Contact forces on a line: energy bounds for AAAABBB with masses 1 : 3

Particles on a continuous line, at zero total momentum, have H = Σpᵢ²/2mᵢ − Σgᵢⱼ δ(xᵢ − xⱼ), with ħ = 1, masses m_A = 1 and m_B = 3, and couplings g_AA = 1, g_AB = 3 and g_BB = 2. Like particles are bosons. Bound the bottom E of the spectrum of AAAABBB, and test its stability.

Bounds given as decimals are rounded outwards (lower ones down, upper ones up), and decimal values of ε down. Percentages come from the printed numbers.

Pairs. If the kinetic energy is shared out as Σaᵢⱼpᵢⱼ², with pᵢⱼ conjugate to xᵢ − xⱼ, each attractive pair contributes at least −g²/4a. With μ the reduced mass, the naive a = 1/(12μ) drops the pairs' overall motion, and Hall and Post's a = (mᵢ + mⱼ)/(2μΣm) does not. Their optimized version also mixes spectators' momenta into each pᵢⱼ (particles are numbered alphabetically). Percentages are gaps to the best upper bound, relative to its size.
The attractive pairs AA, AB and BB get a = (1/6, 1/9, 1/18) and E ≥ 6 × (−3/2) + 12 × (−81/4) + 3 × (−18) = −306 (154%), or a = (2/13, 8/39, 2/13) and E ≥ 6 × (−13/8) + 12 × (−351/32) + 3 × (−13/2) = −1287/8 (34%). With p₁₂ = (p₁ − p₂)/2, p₁₅ = (p₁ − p₅)/2 − (1/4)(p₂ + p₃ + p₄) − (7/32)(p₆ + p₇) and p₅₆ = (p₅ − p₆)/2, the shares can be a = (0.09375, 0.2407, 0.1206), rounded down, and E ≥ −153.1 (27%).

Orderings. Cut space into the orderings of the particles, and split each contact's g into shares y and y′ for the two orderings that meet there. In one ordering, give the particles numbers u that step up by y from left to right. Completing the squares |∂ᵢΨ + 2mᵢuᵢΨ|², with Σmu shifted to 0, absorbs those shares and leaves the energy ε = −2[Σmu² − (Σmu)²/Σm], so E ≥ min ε. One choice is y = g/2. Another is Barta's, 2mᵢuᵢ = −∂ᵢ ln ψ for ψ = exp(−Σκᵢⱼ|xᵢ − xⱼ|) with κ = μg, and then ε is ψ's local energy. Mirror images are counted together.
Here κ = 1/2 (AA), 9/4 (AB) and 3 (BB).
ordering | ε for y = g/2 | 2mu from ψ | its ε
AAAABBB | −73 | −33/4, −29/4, −25/4, −21/4, 3, 9, 15 | −1169/8
AAABABB | −1789/13 | −33/4, −29/4, −25/4, −3/2, −3/4, 9, 15 | −263/2
AAABBAB | −1549/13 | −33/4, −29/4, −25/4, −3/2, 9/2, 15/4, 15 | −1025/8
AAABBBA | −73 | −33/4, −29/4, −25/4, −3/2, 9/2, 21/2, 33/4 | −136
AABAABB | −1708/13 | −33/4, −29/4, −6, −7/4, −3/4, 9, 15 | −953/8
AABABAB | −2517/13 | −33/4, −29/4, −6, −7/4, 9/2, 15/4, 15 | −463/4
AABABBA | −1757/13 | −33/4, −29/4, −6, −7/4, 9/2, 21/2, 33/4 | −989/8
AABBAAB | −1532/13 | −33/4, −29/4, −6, 0, 11/4, 15/4, 15 | −917/8
AABBABA | −129 | −33/4, −29/4, −6, 0, 11/4, 21/2, 33/4 | −245/2
AABBBAA | −73 | −33/4, −29/4, −6, 0, 6, 29/4, 33/4 | −1061/8
ABAAABB | −1597/13 | −33/4, −21/2, −11/4, −7/4, −3/4, 9, 15 | −109
ABAABAB | −2384/13 | −33/4, −21/2, −11/4, −7/4, 9/2, 15/4, 15 | −845/8
ABAABBA | −1644/13 | −33/4, −21/2, −11/4, −7/4, 9/2, 21/2, 33/4 | −227/2
ABABAAB | −2403/13 | −33/4, −21/2, −11/4, 0, 11/4, 15/4, 15 | −209/2
ABABABA | −198 | −33/4, −21/2, −11/4, 0, 11/4, 21/2, 33/4 | −899/8
ABBAAAB | −1501/13 | −33/4, −21/2, −9/2, 7/4, 11/4, 15/4, 15 | −845/8
BAAAABB | −112 | −15, −15/4, −11/4, −7/4, −3/4, 9, 15 | −809/8
BAAABAB | −2221/13 | −15, −15/4, −11/4, −7/4, 9/2, 15/4, 15 | −391/4
BAABAAB | −172 | −15, −15/4, −11/4, 0, 11/4, 15/4, 15 | −773/8
Halving is limited by ABABABA, where u = (0, 3/2, 3, 9/2, 6, 15/2, 9) and E ≥ −2[1449/4 − (117/2)²/13] = −198 (65%). Barta's choice is limited by AAAABBB, and gives E ≥ −1169/8 (21%).

Best shares. Maximizing min ε, with y + y′ ≥ g at each contact, is a convex problem, whose solution is rounded here. The last column compares its multipliers with the orderings' probabilities in the best one-term trial state, each rounded so that they add up to 1.
ordering | y | ε | probability
AAAABBB | 0.5, 0.5, 0.5, 2.627, 1, 1 | −120.7 | 0.046 / 0.039
AAABABB | 0.5, 0.5, 2.331, 0.373, 1.639, 1 | −120.7 | 0.048 / 0.042
AAABBAB | 0.5, 0.5, 2.428, 1, 1.361, 0.698 | −120.7 | 0.058 / 0.053
AAABBBA | 0.5, 0.5, 2.536, 1, 1, 2.302 | −120.7 | 0.114 / 0.107
AABAABB | 0.5, 2.08, 0.669, 0.5, 1.748, 1 | −120.7 | 0.042 / 0.040
AABABAB | 0.5, 2.151, 0.572, 1.412, 1.252, 0.775 | −120.7 | 0.052 / 0.051
AABABBA | 0.5, 2.238, 0.464, 1.548, 1, 2.225 | −120.7 | 0.104 / 0.102
AABBAAB | 0.5, 2.248, 1, 1.588, 0.5, 0.875 | −120.7 | 0.054 / 0.056
AABBABA | 0.5, 2.337, 1, 1.452, 0.574, 2.125 | −120.7 | 0.111 / 0.111
AABBBAA | 0.5, 2.426, 1, 1, 2.426, 0.5 | −120.7 | 0.073 / 0.071
ABAAABB | 1.861, 0.92, 0.5, 0.5, 1.842, 1 | −120.7 | 0.030 / 0.032
ABAABAB | 1.914, 0.849, 0.5, 1.531, 1.158, 0.847 | −120.7 | 0.037 / 0.040
ABAABBA | 1.985, 0.762, 0.5, 1.667, 1, 2.153 | −120.7 | 0.076 / 0.081
ABABAAB | 1.982, 0.752, 1.225, 1.469, 0.5, 0.944 | −120.7 | 0.039 / 0.044
ABABABA | 2.056, 0.663, 1.333, 1.333, 0.663, 2.056 | −120.6 | 0.041 / 0.044
ABBAAAB | 2.08, 1, 1.775, 0.5, 0.5, 1.015 | −120.7 | 0.036 / 0.040
BAAAABB | 1.139, 0.5, 0.5, 0.5, 1.931, 1 | −120.7 | 0.013 / 0.016
BAAABAB | 1.086, 0.5, 0.5, 1.64, 1.069, 0.92 | −120.7 | 0.017 / 0.020
BAABAAB | 1.018, 0.5, 1.36, 1.36, 0.5, 1.018 | −120.7 | 0.009 / 0.011
So E ≥ −120.7, and with six decimals in y, E ≥ −120.64 (0.23%, 0.2 s).

Upper bounds. The state exp(−Σ c × gap between neighbours) is continuous if each rate c depends only on the two groups that the gap separates, and an ordering then has weight Π1/c, as does its mirror image.
Barta's ψ has c = 33/4 (A|AAABBB), 15 (B|AAAABB), 31/2 (AA|AABBB), 75/4 (AB|AAABB), 24 (BB|AAAAB), 87/4 (AAA|ABBB), 43/2 (AAB|AABB), 93/4 (ABB|AAAB) and 27 (BBB|AAAA), and the weighted mean of its ε gives E ≤ −119.7. Rates (8, 16, 15, 19, 24, 21, 22, 24, 26) give −120.00, and a sum of six such terms gives −120.36 (13 s).

Result. The same method bounds the fragments, whose energies are the break-up thresholds. For the whole cluster, −120.64 ≤ E ≤ −120.36. The thresholds obey E(AAABBB) ≥ −86.83, E(AAAABB) ≥ −61.73, E(AABBB) + E(AA) ≥ −57.80 and E(AAABB) + E(AB) ≥ −45.83, and the rest are no lower than the last, so AAAABBB is stable by at least 33.